Four pairs in 14 random-matrix levels, with constant pairing

A grain has 14 twofold levels at ε₁, …, ε₁₄ = 0, 0.5, 1.8, 2.1, 3.4, 4.8, 6.1, 7.8, 9, 9.3, 10.3, 11.2, 12.2, 13. With b_i† creating a pair in level i and n_i = b_i†b_i = 0 or 1, H = Σ 2ε_i n_i − Σ G_ij b_i†b_j, where G_ij = 0.3 for all i and j. Bound the lowest energy E of 8 electrons that are all paired (1,001 states).

Bounds are rounded outwards (lower ones down, upper ones up). Gaps come from the printed numbers.

The best single filling of four levels gives E ≤ 8.8 − 1.2 = 7.6. Second-order perturbation theory lowers that by 0.3²/2.6 + 0.3²/3.2 + 0.3²/5.4 + 0.3²/5.8 + … (40 terms) ≈ 0.322, to 7.278, which the bounds below show to be over E. ⟨H⟩ is linear in the positive matrix P_ij = ⟨b_i†b_j⟩ of trace 4, and a single pair's energies are ≥ −0.62, 0.70, 3.14, 4.00, …, so E ≥ 4·(−0.62) = −2.48. Yang's cap of 4·11/14 = 22/7 on P's eigenvalues gives E ≥ (22/7)·(−0.62) + (6/7)·0.70 ≥ −1.35.

Projected BCS gives E ≤ 7.1181 and diagonalization gives E ≤ 7.1031, a gain of 0.4969 on the single filling, and gaps are shares of that. Minimizing ⟨H⟩ under more and more conditions that every state obeys (⪰ 0 marks a Gram matrix) gives lower bounds:
(1) P ⪰ 0, ⟨n_i⟩ ≤ 1 and Σ⟨n_i⟩ = 4 (105 moments, 40 ms): E ≥ 2.3008, gap 966%. This optimum has |P(1,2)| = 1.00, above √((1 − ⟨n₁⟩)(1 − ⟨n₂⟩)) = √((1 − 1.00)(1 − 1.00)), which (2) forbids.
(2) Holes, ⟨b_i b_j†⟩ ⪰ 0 (105 moments, 40 ms): E ≥ 7.0820, gap 4.2%.
(3) Positive density matrices for all 91 sets of two levels (196 moments, 0.3 s): E ≥ 7.0820, no gain to these digits.
(4) ⟨n_i n_j⟩ ⪰ 0 and Σ_j ⟨n_i n_j⟩ = 4⟨n_i⟩ (196 moments, 0.3 s): E ≥ 7.0920, gap 2.2%.
(5) The 28 matrices ⟨m b_i†b_j + (1 − m) b_j b_i†⟩ ⪰ 0, with m = n_k or 1 − n_k and i, j ≠ k (196 moments, 0.4 s): E ≥ 7.0920, no gain to these digits.
(6) Both halves of (5) separately, with Σ_(k≠i,j) ⟨n_k b_i†b_j⟩ = 3 P_ij for i ≠ j (1,288 moments, 2 s): E ≥ 7.0955, gap 1.5%.
At (5), dropping (2) gives 7.0883, (3) gives 7.0820 and (4) gives 7.0820.

Some of the moments at some of these optima (uncertified), beside the trial states':
optimum | (1) | (2) | (4) | (6) | projected BCS | diagonalization
⟨n₁⟩ | 1.00 | 0.99 | 0.99 | 0.99 | 0.99 | 0.99
⟨n₂⟩ | 1.00 | 0.98 | 0.98 | 0.98 | 0.98 | 0.99
⟨n₃⟩ | 1.00 | 0.96 | 0.96 | 0.96 | 0.97 | 0.96
⟨n₄⟩ | 0.75 | 0.94 | 0.95 | 0.95 | 0.96 | 0.95
⟨n₅⟩ | 0.13 | 0.07 | 0.07 | 0.07 | 0.06 | 0.06
⟨n₆⟩ | 0.05 | 0.02 | 0.02 | 0.02 | 0.02 | 0.02
⟨n₇⟩ | 0.03 | 0.01 | 0.01 | 0.01 | 0.01 | 0.01
⟨n₈⟩ | 0.01 | 0.01 | 0.01 | 0.01 | 0.005 | 0.005
⟨n₁₄⟩ | 0.004 | 0.002 | 0.001 | 0.001 | 0.001 | 0.001
P(4,1) | 0.86 | 0.03 | 0.02 | 0.02 | 0.02 | 0.02
P(4,3) | 0.86 | 0.05 | 0.04 | 0.04 | 0.04 | 0.04
P(4,5) | 0.31 | 0.19 | 0.18 | 0.18 | 0.15 | 0.17
P(4,6) | 0.19 | 0.10 | 0.09 | 0.09 | 0.08 | 0.09
P(4,14) | 0.06 | 0.02 | 0.02 | 0.02 | 0.02 | 0.02
P's top eigenvalue | 4.00 | 1.17 | 1.16 | 1.15 | 1.14 | 1.15

So E is 7.0955 to 7.1031, with the lower bound from step (6), whose own certificate isn't printed. Other sectors are bounded by separate runs of step (6) and of the trial states. With levels 4 and 5 blocked by single electrons (energy 2.1 + 3.4) and three pairs in the rest, the total is 8.9942 to 8.9947. Breaking that pair changes the energy by 1.8911 to 1.8992, against 1.3 without interaction. With levels 3 and 5 blocked by single electrons (energy 1.8 + 3.4) and three pairs in the rest, the total is 9.2875 to 9.2881. Breaking that pair changes the energy by 2.1844 to 2.1926, against 1.6 without interaction.